Zero-point energy of HPF⁻ with the exact kinetic energy

In HPF⁻, let ρ₁ and ρ₂ be the vectors from the central P to H and F, in units of 1.439 and 1.727 Å, and θ the angle between them. Put uᵢ = 1/|ρᵢ|, zᵢ = 1 − uᵢ and d = cos θ + 0.091. With the commonest isotopes and the centre of mass removed, in cm⁻¹,

H = −8.078∇₁² − 0.2975∇₂² − (0.5127∇₁ + 0.4272∇₂)² + V₁ + V₂ + (8.078u₁² + 0.2975u₂²)(2770d² + 710d³) + W,
V₁ = 145000z₁² − 61000z₁³ + 80000z₁⁶,
V₂ = 193000z₂² − 313000z₂³ + 20000000z₂⁶,
W = 12000z₁z₂ + 3400z₁u₁d − 19000z₂u₁d.

The potential was fitted to B3LYP/def2-TZVPPD gradients near equilibrium, except for the sixth powers, which were added to keep each Vᵢ above most of its quadratic term. The rounded numbers define H. Bound the lowest of its levels E₀ ≤ E₁ ≤ … with zero angular momentum. All claims are about this model, not about experiment.

Bounds, including any figure marked "at least", are rounded outwards (lower ones down, upper ones up), and the coefficients of inequalities in the safe direction. Gaps and percentages come from the printed bounds.

Three steps lead to a solvable operator below H. The term with the sum of gradients is the central P atom's kinetic energy, which is nonnegative and is dropped. By Sturm's theorem V₁ ≥ 118000z₁² and V₂ ≥ 156000z₂². And completing squares, 12000z₁z₂ ≥ −2450z₁² − 14700z₂², 3400z₁u₁d ≥ −1500z₁² − 240·8.078u₁²d² and −19000z₂u₁d ≥ −46600z₂² − 240·8.078u₁²d²; the bend on the other bond is lowered by the same 480d², to match.

At zero angular momentum ψ depends only on the lengths ρᵢ and on c = cos θ, and on ρ₁ρ₂ψ each −∇ᵢ² acts as −∂²/∂ρᵢ² + uᵢ²L², with L² = −∂_c(1 − c²)∂_c. What is left therefore separates, since both bonds see the same angular operator L² + 2290d² + 710d³. Its lowest levels λ are at least 46.82 and 140.63, as found in Legendre polynomials with the potential among high degrees replaced by its minimum.

Each bond is then a Kratzer problem k(−∂²/∂ρ² + λu²) + Dz², with levels D(1 − g/n²) for g = D/k and n = v + ½ + √(g + λ + ¼), v = 0, 1, …. For P–H, k = 8.078 and D = 118000 − 2450 − 1500 = 114050, so g ≈ 14118.6 and the lowest has n − √g ≈ 0.697905 and an energy of at least 1328.04. For P–F, k = 0.2975 and D = 156000 − 14700 − 46600 = 94700, so g ≈ 318319 and the lowest has n − √g ≈ 0.541713 and an energy of at least 181.59. Adding the two bonds' energies at the same λ, for quanta (v₁, v₂, angular), gives E₀ ≥ 1509.63 from (0, 0, 0), E₁ ≥ 1843.47 from (0, 1, 0), E₂ ≥ 2175.55 from (0, 2, 0) and E₃ ≥ 2275.93 from (0, 0, 1) (100 ms).

That bound on E₀ is 317 under the best upper bound below, or 17% of E₀. In the best trial state below (uncertified), the central atom's kinetic energy accounts for 82 of it, the lowered stretching curves for 127 and the cross terms for 97; the other 11 is gained by relaxing the state.

Temple's inequality needs a bound on E₁ above E₀ ≈ 1826.9, and 1843.47 leaves a margin of only 17. Call the separable operator H₀. The levels of H₀ + t(H − H₀) rise with t, so a lower bound at one t holds at all larger t, and for H. If at some t a level's Ritz value is under the known bound on the next, Lehmann's method bounds that level and all lower ones from below. Starting from the separable state (0, 2, 0), with 520 functions (23 s):

t | known | Ritz value of the level beneath, at this t | new bounds
0.52 | E₂ ≥ 2175.55 | 2148.6 | E₁ ≥ 2148.5

Now take ρ₁^132.7 exp(−132ρ₁) ρ₂^635.3 exp(−634ρ₂) (1 − cos θ)^28(1 + cos θ)^23 times a polynomial in ρ₁, ρ₂ and cos θ. All integrals are rational multiples of its norm (3.6 s). The Ritz energy ε is an upper bound, and with E₁ ≥ 2148.5 and the variance σ², Temple's lower bound is ε − σ²/(2148.5 − ε), provided that the denominator is positive.

degree | functions | ε | σ² | Temple's bound | gap/E₀
0 | 1 | 1834 | 11590 | 1796 | 2.1%
2 | 10 | 1827.7 | 2477 | 1819.9 | 0.43%
4 | 35 | 1826.95 | 90.68 | 1826.66 | 0.016%
6 | 84 | 1826.923 | 7.120 | 1826.900 | 0.0013%
8 | 165 | 1826.9215 | 0.7908 | 1826.9189 | 0.00014%
10 | 286 | 1826.92135 | 0.1109 | 1826.92099 | 2.0×10⁻⁵%

So 1826.92099 ≤ E₀ ≤ 1826.92135 for HPF⁻. The harmonic frequencies of this H are 2200.6, 896.9 and 602.0, and half their sum, 1849.75, is too high by at least 22. The best state has ⟨z₁⟩ = 0.0127, ⟨z₂⟩ = 0.00302 and ⟨d⟩ = −0.0039, uncertified.

Gaps and ratios use the printed bounds unless stated. Intermediate decimals and uncertified values are each rounded from full precision, but the half sum and the gain from relaxing use the printed ones. The final lower bound is the row of degree 10.